A moment bootstrap for the spinless t–V model on the zigzag ladder at n = 1/2

Spinless fermions move on an infinite one-dimensional lattice. The bonds are of two types:
  α (first neighbours): j–(j+1), with t = 1
  β (second neighbours): j–(j+2), with t = −1
Each site has four bonds.

  H = Σ_bonds [−t T_ij + V q_i q_j],

with T_ij = c†_i c_j + h.c. and q_i = n_i − ½. Here V = 0.5. There are n = 1/2 fermions per site, and e is the ground-state energy per site. Which families of operators raise the lower bound on e most?

Bounds on e are rounded outwards (lower ones down, upper ones up), and a tiny safety margin can shift even round values. Gaps and percentages come from the rounded bounds.

For any operators O_a, the matrix ⟨O_a† O_b⟩ is positive semidefinite. The expectation values (moments) of a ground state averaged over the symmetries of H obey this. So the least energy of all symmetric moments that do, and that have the given density, is a lower bound, which a sum of squares certifies. The equation of motion
  [c_2, H] = [c_0 + c_4] − [c_1 + c_3] + 0.5 [q_0 + q_1 + q_3 + q_4] c_2
suggests which O to try.

Positive density matrices on single bonds, kept throughout, give e ≥ −2.25001. At that optimum the amplitudes g = ⟨c†_i c_j⟩ around a site have Σg² = 4 × 0.500² ≈ 1.000, above Pauli's limit ⟨n⟩(1 − ⟨n⟩) = 0.500 × 0.500 ≈ 0.250. Operators are taken from windows: those of radius 0 to 7, counted in bonds, around the site 0 hold 1, 5, 9, 13, 17, 21, 25 and 29 sites. Taking as O every c_i and c†_i in the largest window gives −1.04965. With windows of radius 0, 1, 2, 3, 5 and 7 this bound is −2.25001, −1.15726, −1.07358, −1.06394, −1.05307 and −1.04965.

Upper bounds come from trial states. Uncorrelated sites, filled at random, have energy 0. A Hartree–Fock state with about equal densities on all sites gives e ≤ −0.83719. Matrix-product states of bond dimension 16, 40 and 100 give e ≤ −0.83743, −0.84026 and −0.84082. A gap is the distance from a lower bound to −0.84082, relative to the energy 0.84082 gained over the uncorrelated sites.

Each round now tries every remaining family and keeps the best. One-site operators fill the window of radius 5, and the others that of radius 4, which has 31 bonds. Here a pair i, j is a bond; a triple i, j, k is any three connected sites; l is two bonds from i. Adjoints are included. The 6-site ρ is the density matrix of the sites 0 1 2 3 4 5. Trials above a size limit were skipped. Each entry is the rise of the rounded lower bound, in percent of the distance 0.20883 from −1.04965 to the upper bound, and 0 stands for anything under 0.05.
family | new moments at first | round 1 | round 2 | round 3
{n_i, c†_i c_j} | 133 | 81.9 | 0 | 0
c_i c_j | 44 | 66.5 | 0 | 0
q_i c_j | 217 | 94.0 | kept | kept
q_i q_j | 41 | 59.9 | 0 | 0
c†_i c_j c_k | 1097 | 0 | not tried | not tried
q_i q_j c_k | 1141 | 90.4 | not tried | not tried
c_i c_j c_k | 169 | 59.9 | 0 | 0
c†_i c_l | 73 | 0 | 0 | 0
c_i c_l | 40 | 0 | 0 | 0
q_i c_l | 197 | 8.5 | 2.1 | kept
6-site ρ | 199 | 87.3 | 1.2 | 0.1
Most of what 6-site ρ offered in round 1 is also supplied by q_i c_j. Most of what {n_i, c†_i c_j} offered in round 1 is also supplied by q_i c_j.

In the ladder each row adds to those above it. The last columns are some uncertified means at one optimum. Sums and limits use their unrounded values.
added | moments | largest matrix | seconds for this solve alone | lower bound | gap | T_ij on α | q_i q_j on α | T_ij on β | q_i q_j on β | Σg² | Pauli's limit
bonds only | 5 | 2 | <0.1 | −2.25001 | 168% | 1.000 | −0.250 | −1.000 | −0.250 | 1.000 | 0.250
c_i | 31 | 29 | <0.1 | −1.04965 | 25% | 0.322 | −0.250 | −0.477 | −0.250 | 0.166 | 0.250
q_i c_j | 248 | 91 | 0.4 | −0.85333 | 1.5% | 0.307 | −0.036 | −0.484 | −0.089 | 0.164 | 0.250
q_i c_l | 607 | 145 | 2 | −0.84893 | 0.96% | 0.306 | −0.032 | −0.487 | −0.080 | 0.165 | 0.250
6-site ρ | 747 | 145 | 2 | −0.84866 | 0.93% | 0.306 | −0.032 | −0.488 | −0.079 | 0.166 | 0.250

From the bound −0.84866 after round 3, leaving out c_i costs 0.03183; q_i c_j costs 0.01227; q_i c_l costs 0.00220; 6-site ρ costs 0.00027.

The gap 0.00784 of the best bound splits among the terms of H by the difference of their uncertified means:
term | coefficient per site | mean in the bound | in the best trial state | part of the gap
T_ij on α bonds | −1 | 0.30560 | 0.30418 | 0.0014
q_i q_j on α bonds | 0.5 | −0.03160 | −0.02853 | 0.0015
T_ij on β bonds | 1 | −0.48751 | −0.48764 | −0.0001
q_i q_j on β bonds | 0.5 | −0.07949 | −0.06948 | 0.0050

Result: −0.84866 ≤ e ≤ −0.84082, a gap of 0.93%.